Delsarte–Yudin and Cohn–Woo three-point bounds for 41 particles on the sphere S⁷ with the logarithmic repulsion −ln r

N = 41 classical particles lie on the unit sphere in ℝ⁸, and r is the chord between two. The energy E sums −ln r over all 820 pairs, and E₀ is its minimum.

Bounds are rounded outwards (lower ones down, upper ones up). The percentages that pairs and triples leave or close come from the printed bounds.

With t = x·y = 1 − r²/2, a pair has f(t) = −½ ln(2 − 2t). The zonal polynomials of S⁷ are P₁ = t, P₂ = (8t² − 1)/7, P₃ = (10t³ − 3t)/7, P₄ = (40t⁴ − 20t² + 1)/21, … By the addition theorem, each structure factor S_k = 1 + (2/41) Σ_pairs P_k(t) is a sum of squares. For h = Σ c_k P_k,
E = 840.5 c₀ − 20.5 h(1) + Σ_pairs (f − h) + 20.5 Σ_(k≥1) c_k S_k,
so E₀ ≥ 840.5 c₀ − 20.5 h(1) if h ≤ f and c₁, c₂, … ≥ 0.

Where should h touch f? The uniform moments are ⟨t^j⟩ = 0, 1/8, 0, 3/80, … If S₁ to S_m vanished, a particle's 40 partners would have Σ t^j = 41⟨t^j⟩ − 1 = −1, 33/8, −1, 43/80, … up to j = m. Rule m, the Gauss or Radau quadrature for these sums, puts w partners at each root t of a polynomial. As f's derivatives are nonnegative, its Hermite interpolant there is an h ≤ f. Each has c_k ≥ 0, and proves E₀ ≥ 20.5 Σ w f. The last column is the rule's own 1 + Σ w P_(m+1)(t), which no real configuration can make negative. All entries are calculated from the unrounded t and w.
m | polynomial | t (w) | f(t) | lower bound | S_(m+1)
1 | 40t + 1 | −1/40 (40) | −0.3589 | −294.4 | −4.7
2 | (t + 1)(312t − 25) | −1 (3.89), 0.080 (36.11) | −0.6931, −0.3048 | −280.94 | −4.1
3 | 256t² + 56t − 25 | −0.440 (14.9), 0.222 (25.1) | −0.5291, −0.2212 | −275.462 | 0.16
At m = 4 the rule needs w = −0.19 at t = −1. Rule 3 has S₅ = 2.0, S₆ = 1.5, S₇ = 0.34, S₈ = 0.81, S₉ = 1.3, and nothing negative up to k = 16, so by duality those degrees add nothing.

For an explicit h of degree 3, round the nodes to −0.4, −0.4, 0.2, 0.2 (doubled where h is tangent). Calculated unrounded and shown to 6 decimals, f's divided differences are
order 0: −0.51481, −0.51481, −0.235002, −0.235002
order 1: 0.357143, 0.466346, 0.625
order 2: 0.182006, 0.264423
order 3: 0.137361
h = −0.51481 + 0.357143(t + 0.4) + 0.182006(t + 0.4)² + 0.137361(t + 0.4)²(t − 0.2)
= −0.347227 + 0.502748t + 0.264423t² + 0.137361t³
= −0.314174 + 0.543956 P₁ + 0.23137 P₂ + 0.096153 P₃.
Here f − h = (t + 0.4)²(t − 0.2)² f⁽⁴⁾(ξ)/24 ≥ 0, h(1) = 0.5573 and E₀ ≥ −275.49.

Could real particles follow rule 3? Call its shells A, B. The polynomials ℓ_a = Σ ℓ_ak P_k that are 1 on shell a and 0 on the others are 0.3348 − 1.5102 P₁, 0.6652 + 1.5102 P₁. Sums of their products would be uniform averages, so a pair in shell c, at t, would carry 41 Σ ℓ_ak ℓ_bk P_k(t)/n_k − ℓ_a(1)δ_bc − ℓ_b(1)δ_ac triangles with the other sides a and b, where n_k = 1, 8 counts harmonics. The table uses the unrounded t and ℓ.
ab on c | Gram determinant | count
AA on A | 0.247 | 1.799
AB on A | 0.649 | 12.104
BB on A | 0.664 | 12.993
AA on B | 0.649 | 7.188
AB on B | 0.664 | 7.715
BB on B | 0.874 | 16.382
The counts aren't all integers. About one particle, each of its B partners would see others at azimuthal cosines −0.515 (×7.715), 0.181 (×16.382), so (from the unrounded values) their structure factors on S⁶ would start 0, 0, 0.07, 0.75, 2.05, 1.05.

For three distinct particles x, y, z let u = x·y, v = x·z, p = y·z − uv and q = (1 − u²)(1 − v²). The zonal polynomials of the azimuths about x become Q₀ = 1, Q₁ = p, Q₂ = (7p² − q)/6, Q₃ = (3p³ − pq)/2, Q₄ = (33p⁴ − 18p²q + q²)/16, Q₅ = (143p⁵ − 110p³q + 15pq²)/48, … Averaged over triples, M_k[i, j] = 39⟨u^i v^j Q_k⟩ + ⟨u^(i+j) (1 − u²)^k⟩ is positive semidefinite, by the same addition theorem, and the Gram determinant requires q ≥ p². A semidefinite program adds this up to total degree D, and interval arithmetic verifies its bound.
D | moments | nearest shells t (w) with w > 0.06, uncertified | lower bound | seconds
6 | 22 | −0.44 (14.9), 0.22 (25.1) | no gain | 0.1
8 | 40 | −0.44 (14.9), 0.22 (25.1) | no gain | 0.3
10 | 66 | −0.44 (14.9), 0.22 (25.1) | no gain | 0.6
12 | 101 | −0.44 (14.9), 0.22 (25.1) | no gain | 1.3

The best of 1000 numerical descents has, numerically, 10 kinds of site, with t from −0.537 to 0.348. Its verified energy gives −275.462 ≤ E₀ ≤ −275.278. Random positions average −252.83, so the correlation energy (the amount that the upper bound saves) is 22.45. Pairs alone leave 0.82% of the correlation energy. Triples close 0% of that at D = 6, 0% at D = 8, 0% at D = 10 and 0% at D = 12, leaving 0.82%.